A lower bound from overlapping impurity models for a C₁₂H₁₂ non-Kekulé diradical with one square in the Hubbard model

The molecule is C₁₂H₁₂, with the SMILES [CH2]C(=C)C1=CC(C=C([CH2])C=C)=C1. Its 12 carbons, numbered in that order, have one π orbital each, and the 12 bonds are 1–2–3, 4–5–6–7–8–9, 10–11, 2–4, 4–12, 6–12 and 8–10. The Hamiltonian is H = −t Σ hᵢⱼ + U Σ nᵢ↑nᵢ↓, where hᵢⱼ = Σσ (c†ᵢσ cⱼσ + h.c.) hops along a bond. Here t = 1 and U = 1, so energies are in units of t.

We bound E₀, the lowest energy of this finite lattice model with 12 π electrons, by writing H as small impurity models plus free electrons.

Bounds are rounded outwards (lower ones down, upper ones up). Gaps and their percentages come from the printed numbers.

The Hückel levels are ±2.346, ±1.886, ±1.465, ±0.803, ±0.384 and 0 (twice), so 12 free electrons leave an open shell, with two in the two orbitals at 0. The best determinant found, which breaks spin symmetry with |n↑ − n↓| up to 0.59, gives −11.055 and a Lanczos vector of spin 0 over 853,776 determinants gives E₀ ≤ −11.271. The difference, 0.216, serves as the correlation energy.

Let P be the spin-summed density matrix of free electrons at a temperature τ. For τ = 0.2, the best of seven tried for single atoms, the chemical potential is 0.00 and the occupations, each rounded from its full value, are over 1.99 (×3), 1.96, 1.74, 1.00 (×2), 0.26, 0.04 and under 0.01 (×3). In P, atom i is tied to just one other orbital, its bath fᵢ ∝ Σ Pᵢⱼcⱼ over j ≠ i. Since n↑n↓ = 0.5(n − 1)² + 0.5(n − 1), we take from H, for each atom, the two-orbital piece 0.5(nᵢ − 1)² − vΣσ(c†ᵢσfᵢσ + h.c.), with fᵢ normalized. What remains has no interaction, and the lowest energies of all the parts add up to a lower bound, although the fᵢ overlap. A piece's lowest energy is 0.25 − √(0.0625 + 4v²). Below, fᵢ is row i of 100P, rounded and without its smallest entries, for the first of the equivalent atoms; v is tuned; and the slack is the piece's mean in the symmetry-averaged trial state less its bound.

atoms | fᵢ ∝ | v | energy ≥ | slack
1, 3 | 64c₂ − 12c₅ + 12c₇ − 12c₁₂ − 7c₉ | 0.11 | −0.0831 | 0.073
2 | 64c₁ + 64c₃ + 40c₄ − 11c₆ + 3c₈ | 0.86 | −1.4881 | 0.022
4 | 52c₅ + 52c₁₂ + 40c₂ − 32c₇ + 17c₉ + 5c₁₀ | 0.26 | −0.3270 | 0.039
5, 12 | 52c₄ + 42c₆ − 12c₁ − 12c₃ − 7c₈ + 4c₁₁ | 0.12 | −0.0966 | 0.084
6 | 67c₇ + 42c₅ + 42c₁₂ − 23c₉ − 11c₂ − 8c₁₀ | 0.28 | −0.3633 | 0.035
7 | 67c₆ + 49c₈ − 32c₄ − 15c₁₁ + 12c₁ + 12c₃ | 0.28 | −0.3633 | 0.030
8 | 73c₉ + 49c₇ + 42c₁₀ − 7c₅ − 7c₁₂ + 3c₂ | 0.45 | −0.6841 | 0.021
9 | 73c₈ − 31c₁₁ − 23c₆ + 17c₄ − 7c₁ − 7c₃ | 0.14 | −0.1254 | 0.048
10 | 88c₁₁ + 42c₈ − 8c₆ + 5c₄ | 0.54 | −0.8586 | 0.009
11 | 88c₁₀ − 31c₉ − 15c₇ + 4c₅ + 4c₁₂ | 0.27 | −0.3451 | 0.016

The 12 pieces add up to at least −4.9143. H's one-body matrix less theirs has eigenvalues e = ±1.7644, ±1.0613, ±0.5325, ±0.1314, ±0.0023 and 0 (twice), and the remainder is Σ e(n − 1) over those orbitals. With 12 electrons Σ e(n − 1) is at least −6.984, so E₀ ≥ −6.984 − 4.9143 = −11.8983. The 12 pieces' slacks add up to 0.534, which is 85% of the 0.6273 between this and the upper bound.

With P unrounded, τ sets how far the baths reach. A piece can also be a bond with its baths (orthogonalized to it and each other), any one-body terms and tuned shares of U. Each bound is found and verified in about 0.1 s for atoms and 0.7 s for bonds, and gaps are shares of the correlation energy.

τ | neighbours' share of Σ Pᵢⱼ², i ≠ j | E₀ ≥ from 12 atoms | gap | E₀ ≥ from 12 bonds | gap
0.1 | 87% | −11.935 | 307% | −11.488 | 100%
0.2 | 90% | −11.892 | 288% | −11.489 | 101%
0.3 | 93% | −11.907 | 294% | −11.498 | 105%
0.5 | 97% | −12.037 | 355% | −11.511 | 111%
0.7 | 99% | −12.151 | 407% | −11.528 | 119%
1 | 99% | −12.245 | 451% | −11.548 | 128%
2 | 99.9% | −12.342 | 496% | −11.579 | 143%

At τ = 0.1, the 16 connected triples with their baths (up to six orbitals, 26 s) give E₀ ≥ −11.317, a gap of 21%. Without baths, the bounds and gaps are −13.769 (1156%) for atoms, −12.914 (761%) for bonds, −12.258 (457%) for triples and −11.717 (206%) for connected sets of four. At best, −11.317 ≤ E₀ ≤ −11.271. At other U, the best of those temperatures give:

U | best determinant | E₀ ≤ | τ | E₀ ≥ from atoms | gap | τ | E₀ ≥ from bonds | gap
0.5 | −12.401 | −12.457 | 0.1 | −12.740 | 505% | 0.1 | −12.546 | 159%
2 | −8.584 | −9.255 | 0.3 | −10.512 | 187% | 0.7 | −9.673 | 62%
4 | −5.421 | −6.455 | 1 | −8.319 | 180% | 1 | −6.971 | 50%
8 | −2.923 | −3.776 | 2 | −5.413 | 192% | 2 | −4.209 | 51%